Seven bosons on Haldane's sphere at 2l = 12 with gate-screened repulsion

N = 7 bosons share the 13 orbitals of one Landau level on a sphere, a finite shell with l = 6. That is the value 2l = 2 N − 2 of Laughlin's ν = 1/2 state. With n_m the number of pairs of angular momentum 2l − m (m even), and Haldane's pseudopotentials V_m as coefficients,
H = 0.8557 n₀ + 0.277 n₂ + 0.1905 n₄ + 0.1541 n₆ + 0.1353 n₈ + 0.1256 n₁₀ + 0.1219 n₁₂.
These are the rounded values for 1/r − 1/√(r² + 100) (in units of e²/εℓ) in the n = 0 Landau level, with r the chord in magnetic lengths ℓ and radius √6. There is no neutralizing background. Bound the ground-state energy E.

Bounds are rounded outwards (lower ones down, upper ones up), and the certificate's constant down. Gaps come from the printed numbers.

The 7 numbers n_m ≥ 0 sum to 21. Spread evenly over the pair states they give 7.943, the mean energy of all 50,388 states. The occupations 1002000030001 of the L_z orbitals give E ≤ 5.989. An unrestricted condensate (70 ms) gives E ≤ 6.697. The best vector in 1,656 occupation states (30 ms) gives E ≤ 4.344. Gaps to the best upper bound are given as shares of the 3.599 gained below that mean.

Minimizing ⟨H⟩ over mean n_m, under conditions that every state obeys, bounds E from below. The rank-k density multipole has the square G_k = 7 + 2 Σ R_k(m) n_m ≥ 0, where the 6j symbol in R_k(m) = 13(−1)^m{6 6 12−m; 6 6 k} makes it a polynomial in x = (12 − m)(13 − m)/84 − 1: R₁ = x, R₂ = (84 x² + x − 28)/55.
With G₁ alone, the minimum 3.949 has n₄ = 19.6 and n₆ = 1.4, where R₁ ≈ −0.143, −0.500 and G₁ = 0. Dually, with rounded multipliers, every V_m ≥ 0.2050 + 0.1019 R₁, and Σ R_k n_m ≥ −3.5, so E ≥ 21·0.2050 − 3.5·0.1019 ≥ 3.948.
With G₁ and G₂ alone, the minimum 4.278 has n₂ ≈ 6.33, n₄ ≈ 10.75 and n₁₂ = 259/66, where R₂ ≈ −0.357, −0.481, 1.000 and G₁ = G₂ = 0. Dually, again with rounded multipliers, every V_m ≥ 0.2423 + 0.1760 R₁ + 0.0556 R₂, so E ≥ 21·0.2423 − 3.5·0.2316 ≥ 4.277.
With G₁, …, G₃ alone, the minimum 4.295 has n₂ ≈ 6.93, n₄ ≈ 9.25, n₈ = 12/13 and n₁₀ ≈ 3.90, where R₃ ≈ −0.429, 0.188, 0.062, −0.597 and G₁ = G₂ = G₃ = 0.
Each row gives the bound, and the multipole that its minimum violates most, both from unrounded n_m.
conditions | E ≥ | gap | worst multipole | time
G_k, k ≤ 1 | 3.949 | 11% | G₂ = −12 | <1 ms
G_k, k ≤ 2 | 4.278 | 1.8% | G₃ = −2.2 | <1 ms
G_k, k ≤ 3 | 4.295 | 1.4% | all ≥ 0 | <1 ms
Onsager's choice, subtracting the potential's own multipole expansion, gives 3.420 (gap 26%).

A rounded certificate for the full linear program subtracts
0.0964 G₁ + 0.0393 G₂ + 0.0084 G₃
from H, leaving the constant −1.00870 and pair energies ≥ 0.25249. So E ≥ 21·0.25249 − 1.00870 ≥ 4.293. The best trial state's excess of 0.051 over that sits, by unrounded values, in G₃ (46%), G₂ (42%) and n₆ (8%), with the other 4% in smaller terms. The unrounded certificate, which isn't printed, proves the stronger 4.295.

In all, 4.295 ≤ E ≤ 4.344, with the lower bound from the unrounded certificate.

The mean n_m at each optimum, and the structure factor from all the unrounded n_m (uncertified):
m | x | spread evenly | linear program | best trial
0 | 0.86 | 5.77 | 0 | 0.0007
2 | 0.31 | 4.85 | 6.93 | 8.54
4 | −0.14 | 3.92 | 9.25 | 4.34
6 | −0.50 | 3.00 | 0 | 3.74
8 | −0.76 | 2.08 | 0.92 | 2.62
10 | −0.93 | 1.15 | 3.90 | 1.48
12 | −1.00 | 0.23 | 0 | 0.28
G_k/7 for k = 1, …, 12, linear program: 0, 0, 0, 2.17, 1.19, 0.71, 2.12, 1.80, 2.35, 0.94, 1.20, 1.76.
Best trial: 0.00, 0.07, 0.39, 1.03, 1.61, 1.80, 1.70, 1.56, 1.52, 1.51, 1.54, 1.54.

Adding ⟨H⟩ ≤ 4.344 and extremizing each quantity proves that every ground state has ⟨n₀⟩ ≤ 0.13, 6.33 ≤ ⟨n₂⟩ ≤ 9.01, 4.32 ≤ ⟨G₆⟩ ≤ 23.20 and G₁ ≤ 0.499. As L(L + 1) = 42 G₁, its angular momentum is L ≤ 4, out of a possible 42.